Three charged spinless bosons on a sphere around a monopole

Three charged spinless bosons move on a continuous sphere of radius R = 8 bohr, pierced evenly by five flux quanta (all Landau levels, no Zeeman term). In units of R and ħ²/mR², and with kinetic momenta π, H = Σ½πᵢ² + ΣV over three pairs, with V = 8/r along the chord r. E is the lowest level with L = 7/2.

Bounds are rounded outwards (lower ones down, upper ones up). Gaps come from the printed numbers.

Shells l = 5/2, 7/2, 9/2, 11/2, … have energies 1.25, 4.75, 9.25, 14.75, … This symmetry first occurs in the configuration (5/2)³, and has 1, 3, 3, 3, 1, 6, 2, … multiplets at kinetic energies 3.75, 7.25, 10.75, 11.75, 14.25, 15.25, 17.25, … So r ≤ 2 gives E ≥ 3.75 + 3 × 4 = 15.75.

In Legendre polynomials 1/r = ΣPₖ and r = 4/3 − (4/5)P₁ − (4/21)P₂ − (4/45)P₃ − (4/77)P₄ − … By exchange symmetry and angular momentum J, that state and the first of some other symmetries have these numbers of pairs.
pair | J | ⟨1/r⟩ = ⟨P₀⟩ + ⟨P₁⟩ + … | ⟨r⟩ | L = 7/2 | L = 5/2 | L = 9/2 | L = 3/2
(5/2)², symmetric | 1 | 1 − 31/49 + 23/98 − 11/294 − 1/294 + … = 130/231 | 1800/1001 | 9/7 | 66/35 | 0 | 3/5
(5/2)², symmetric | 3 | 1 − 11/49 − 29/196 + 79/1764 + 19/1764 + … = 1105/1617 | 1.53656 | 2/3 | 11/90 | 13/6 | 12/5
(5/2)², symmetric | 5 | 1 + 25/49 + 25/196 + 25/1764 + 1/1764 + … = 4199/2541 | 0.899585 | 22/21 | 125/126 | 5/6 | 0
For L = 7/2, first order is 3.75 + 8 × (0.72356 + 0.45558 + 1.73119), so E ≤ 27.033. Bazley's V ≥ Π(ΠV⁻¹Π)⁻¹Π, with Π projecting on this configuration, puts 1/⟨r⟩ for ⟨1/r⟩, giving 3.75 + 8 × (0.71500 + 0.43387 + 1.16456) ≈ 22.257, but the untouched levels start at 7.25, so only that much is proved.

Projecting V + c on all products under a kinetic cut leaves the others above cut − 3c. For example 1/(V + 9.7) ≈ 0.0612 − 0.0180P₁ − 0.0101P₂ − 0.00641P₃ − … Against Rayleigh–Ritz there, relative to the Coulomb shift 17.7:
cut | multiplets | c | lower | upper | gap | time
11.75 | 7 | 0 | 11.750 | 21.511 | 55% | 30 ms
17.25 | 17 | 0 | 17.250 | 21.421 | 24% | 40 ms
24.25 | 37 | 0.9 | 21.4056 | 21.4132 | 0.043% | 0.11 s
34.75 | 78 | 4.4 | 21.4071 | 21.4116 | 0.025% | 0.34 s
50.75 | 157 | 9.7 | 21.4077 | 21.4109 | 0.018% | 1.7 s
At the last cut c = 0 would give 21.4072. Altogether 21.4077 ≤ E ≤ 21.4109. In the trial state's main configurations, the projected (and trial) state has weight 0.589 (0.586) in (5/2)³, 0.359 (0.361) in (5/2)²(7/2), 0.043 (0.044) in (5/2)(7/2)², 0.006 (0.006) in (5/2)²(9/2) and 0.002 (0.002) in (5/2)(7/2)(9/2), and its pairs average P₁ ≈ −0.314 (−0.315), P₂ ≈ −0.015 (−0.016) and P₃ ≈ −0.029 (−0.029).

The same method encloses those other symmetries' lowest levels.
symmetry | first in | first order | lowest level | against E
L = 5/2 | (5/2)³ | 3.75 + 8 × (1.06122 + 0.08352 + 1.63938) ≈ 26.023 | [20.7124, 20.7153] | 0.6924 to 0.6985 below
L = 9/2 | (5/2)³ | 3.75 + 8 × (1.48062 + 1.37708) ≈ 26.612 | [21.3782, 21.3805] | 0.0272 to 0.0327 below
L = 3/2 | (5/2)³ | 3.75 + 8 × (0.33766 + 1.64007) ≈ 19.572 | [19.20929, 19.21002] | 2.19768 to 2.20161 below